Spectral gap of a quantum graph with 14 vertices and 14 wires

The wires are AB, AD, AJ, BC, BE, CF, CK, EG, EH, GI, GL, HI, HM, IN of length 1. The Hamiltonian is −d²/dx², with ψ continuous and outgoing slopes that add up to zero at each vertex, so λ₁ = 0. Bound the gap λ₂. Does an extra wire raise it or lower it?

Bounds are rounded outwards (lower ones down, upper ones up). Percentages and ratios come from the printed bounds.

Cutting AB, AD, AJ, BC, BE, CF, CK, GL, HM or IN disconnects the graph, so rearrangement compares it only with an interval of the same length 14 (Nicaise): λ₂ ≥ π²/196 ≥ 0.0503.

From above, take ψ linear on each wire, with A = −11, B = −6, C = −11, D = −12, E = 4, F = −12, G = 9, H = 9, I = 11, J = −12, K = −12, L = 10, M = 10, N = 12.

wire | ℓ | ∫ψ′² | ∫ψ | ∫ψ²
AB | 1 | 25 | −17/2 | 223/3
AD | 1 | 1 | −23/2 | 397/3
AJ | 1 | 1 | −23/2 | 397/3
BC | 1 | 25 | −17/2 | 223/3
BE | 1 | 100 | −1 | 28/3
CF | 1 | 1 | −23/2 | 397/3
CK | 1 | 1 | −23/2 | 397/3
EG | 1 | 25 | 13/2 | 133/3
EH | 1 | 25 | 13/2 | 133/3
GI | 1 | 4 | 10 | 301/3
GL | 1 | 1 | 19/2 | 271/3
HI | 1 | 4 | 10 | 301/3
HM | 1 | 1 | 19/2 | 271/3
IN | 1 | 1 | 23/2 | 397/3
all | 14 | 215 | −1/2 | 3869/3

With its mean removed, λ₂ ≤ 215/(3869/3 − (−1/2)²/14) = 36120/216661 ≤ 0.1668.

On all such functions, ∫ψ′² − 0.15∫ψ² has the diagonal (2.85, 2.85, 2.85, 0.95, 2.85, 0.95, 2.85, 2.85, 2.85, 0.95, 0.95, 0.95, 0.95, 0.95) and the off-diagonals −1.025 for ℓ = 1. Of its pivots 2.85, 2.48, 2.43, 0.517, 2.29, 0.491, 2.37, 2.28, 1.74, 0.011, −10.0, 0.459, 0.426, 0.132, one is negative, so these functions' gap exceeds 0.15. The rest of a general ψ vanishes at the vertices, adds its energy without a cross term, and costs at least π². By Cauchy–Schwarz, 1/λ₂ ≤ 1/0.15 + 1/π², so λ₂ ≥ 0.1477. Dividing the wires into equal elements, the same two arguments give:

length | nodes | lower | upper | width/upper | time
1 | 14 | 0.1631 | 0.1660 | 1.7% | 2 ms
1/2 | 28 | 0.16355 | 0.16424 | 0.42% | 3 ms
1/4 | 56 | 0.16364 | 0.16382 | 0.11% | 4 ms
1/8 | 112 | 0.163668 | 0.163711 | 0.026% | 10 ms

On a wire of length ℓ, a solution of energy k² is fixed by its end values, which allows an exact count. The number of levels below k² is Σ⌊kℓ/π⌋ plus the number of negative Gaussian pivots of the vertex matrix with diagonal Σ cot kℓ and off-diagonals −1/sin kℓ.

Here every kℓ is below π, so only the pivots count.

k | pivots, A to N | count
0.40456 | 7.01, 6.09, 5.95, 1.25, 5.59, 1.18, 5.81, 5.56, 4.20, −0.10, 8.26, 1.06, 0.943, 0.00017 | 1
0.40457 | 7.01, 6.09, 5.95, 1.25, 5.59, 1.18, 5.81, 5.56, 4.20, −0.100, 8.26, 1.06, 0.943, −1.9×10⁻⁵ | 2

The count alone gives 0.1636687 ≤ λ₂ ≤ 0.1636769, and its lower bound is 3.3 times the first one.

An extra wire adds both a connection and some length. The same count is repeated for four of the 91 pairs of vertices, starting where the trial ψ differs most.

added | ℓ | trial ψ at its vertices | new λ₂ ≥ | new λ₂ ≤ | change of midpoint
DN | 1 | −12, 12 | 0.24804 | 0.24805 | +52%
DN | 3 | −12, 12 | 0.21989 | 0.21990 | +34%
DN | 8 | −12, 12 | 0.12745 | 0.12746 | −22%
FG | 1 | −12, 9 | 0.24224 | 0.24225 | +48%
FG | 3 | −12, 9 | 0.21433 | 0.21434 | +31%
FG | 8 | −12, 9 | 0.14214 | 0.14215 | −13%
BF | 1 | −6, −12 | 0.16289 | 0.16290 | −0.48%
BF | 3 | −6, −12 | 0.14351 | 0.14352 | −12%
BF | 8 | −6, −12 | 0.096350 | 0.096351 | −41%
HM | 1 | 9, 10 | 0.15365 | 0.15366 | −6.1%
HM | 3 | 9, 10 | 0.13379 | 0.13380 | −18%
HM | 8 | 9, 10 | 0.089250 | 0.089251 | −45%

Among these, the largest rise is 52%, for DN of length 1, and the largest fall is 45%, for HM of length 8.